Jaynes–Cummings–Hubbard model on the three-dimensional Lieb lattice at filling 1

Each site of the infinite three-dimensional Lieb lattice (A sites at the corners of cubes and B sites on their edges) holds any number of photons a, and one two-level atom with lowering operator σ, so that n = a†a + σ†σ counts excitations. An A site (1/4 of all) has 6 neighbours, and a B site has 2 neighbours.
H = −Σ_⟨ij⟩ K_ij + Σ u_i, with K_ij = a_i†a_j + h.c. and u = −16σ†σ − 16(a†σ + σ†a).
Bound e, the lowest energy per site at mean density ⟨n⟩ = 1.

Bounds and percentage ranges are rounded outwards (lower ends down, upper ends up), and the tail's coefficients down. Gaps and other percentages come from the printed numbers.

Anderson's bound writes H as a sum of overlapping cluster Hamiltonians h, each at least its lowest level. A chemical potential handles the density: replacing u by v = u + 16n shifts e by 16. Each h conserves N = Σ n, so small N can be diagonalized (levels at or near the minimum are rounded down, to certified floors). For the tail of large N, h is bounded by a sum of one-site floors, since ±K_ij ≤ n_i + n_j, and a tangent to the lower polariton, −8 − √(64 + 256n), gives u ≥ −4489/204 − (256/51)n.
A bond, from A to B, has h = −K₁₂ + (1/6)v₁ + ½v₂. For N = 0…5 the lowest levels are 0, −4.989, −6.6993, −5.472, −4.026, −2.453, and none is below −0.793 from there to N = 9. For whole n the floor is (127/153)n − 3.6675 ≥ 0.82n − 3.6675 on A and (229/51)n − 11.003 ≥ 0.82n − 11.003 on B, so h ≥ 0.82N − 14.6705, which is at least −6.4705 from N = 10 on. So e ≥ −16 + 3/2 × (−6.6993) ≥ −26.049.

Trial states bound e from above. The best Gutzwiller product of one-site states that was found has n = 1 on A, and n = 1 on B. On-site energy −25.8885 and hopping 0 give e ≤ −25.888. Products of clusters of 2 and 1 sites, holding 1/6 of the bonds, give −25.897. Those of 4 sites, holding 1/2 of the bonds, give −25.915. A pair gas starts from n = 1 everywhere, each site in its lowest state, with energy −25.889. Exciting a bond to the normalized first-order correction to its two sites costs Δ = 19.82, with matrix element τ = 0.8378. Let ψ be the square root of a distribution that excites disjoint bonds with weight y² each, y = 0.042. As ψ ≥ 0 and no off-diagonal element of H is positive, other hops can be dropped, and a bond that is excited with probability w adds at most w(Δ − 2τ/y). The monomer–dimer recursion gives w ≥ 0.001742. With 3/2 bonds per site that adds at most −0.052, so e ≤ −25.941.

In the table, a cluster's bonds first have equal weights within a class, each with its share of its ends. Then each u, n and bond gets its own weight. The chemical potential is optimized for every entry. Sectors up to the listed N are certified one by one, on symmetric states, which hold the lowest level by Perron–Frobenius. An asterisk means that the tail's floor is reached, so a higher N could do better. Gaps from the reweighted bounds to −25.941 are relative to T = 0.104, the size of the retained hopping energy in the pair gas.
clusters | sites | N ≤ | states in the largest sector | e ≥ (equal) | e ≥ (reweighted) | gap | seconds
bonds | 2 | 18 | 72 | −26.049 | −26.049 | 104% | 0.1
pairs of adjacent bonds | 3, 3 | 33 | 2212 | −26.001 | −25.981* | 38% | 6

For the pairs of adjacent bonds, leaving the weights of n, of u or of the bonds unoptimized gives −25.996, −25.999 or −25.993. With all weights free, also making equivalent sites agree on every P(n) up to n = 4 gives −25.980. Thus −25.980 ≤ e ≤ −25.941, and the Gutzwiller bound is too high by 50% to 89% of T.

With the hopping scaled by s, using reweighted bonds (the Gutzwiller bound stays at −25.888):
s | e ≥
1/4 | −25.899
1/2 | −25.929
3/4 | −25.979
5/4 | −26.140
3/2 | −26.252 (limited by the tail)
2 | −26.545 (limited by the tail)
As e is concave in s, the true hopping energy at s = 1 is at least (−26.545 + 25.941)/1 = −0.604 and at most (−25.941 + 25.899)/0.75 = −0.056.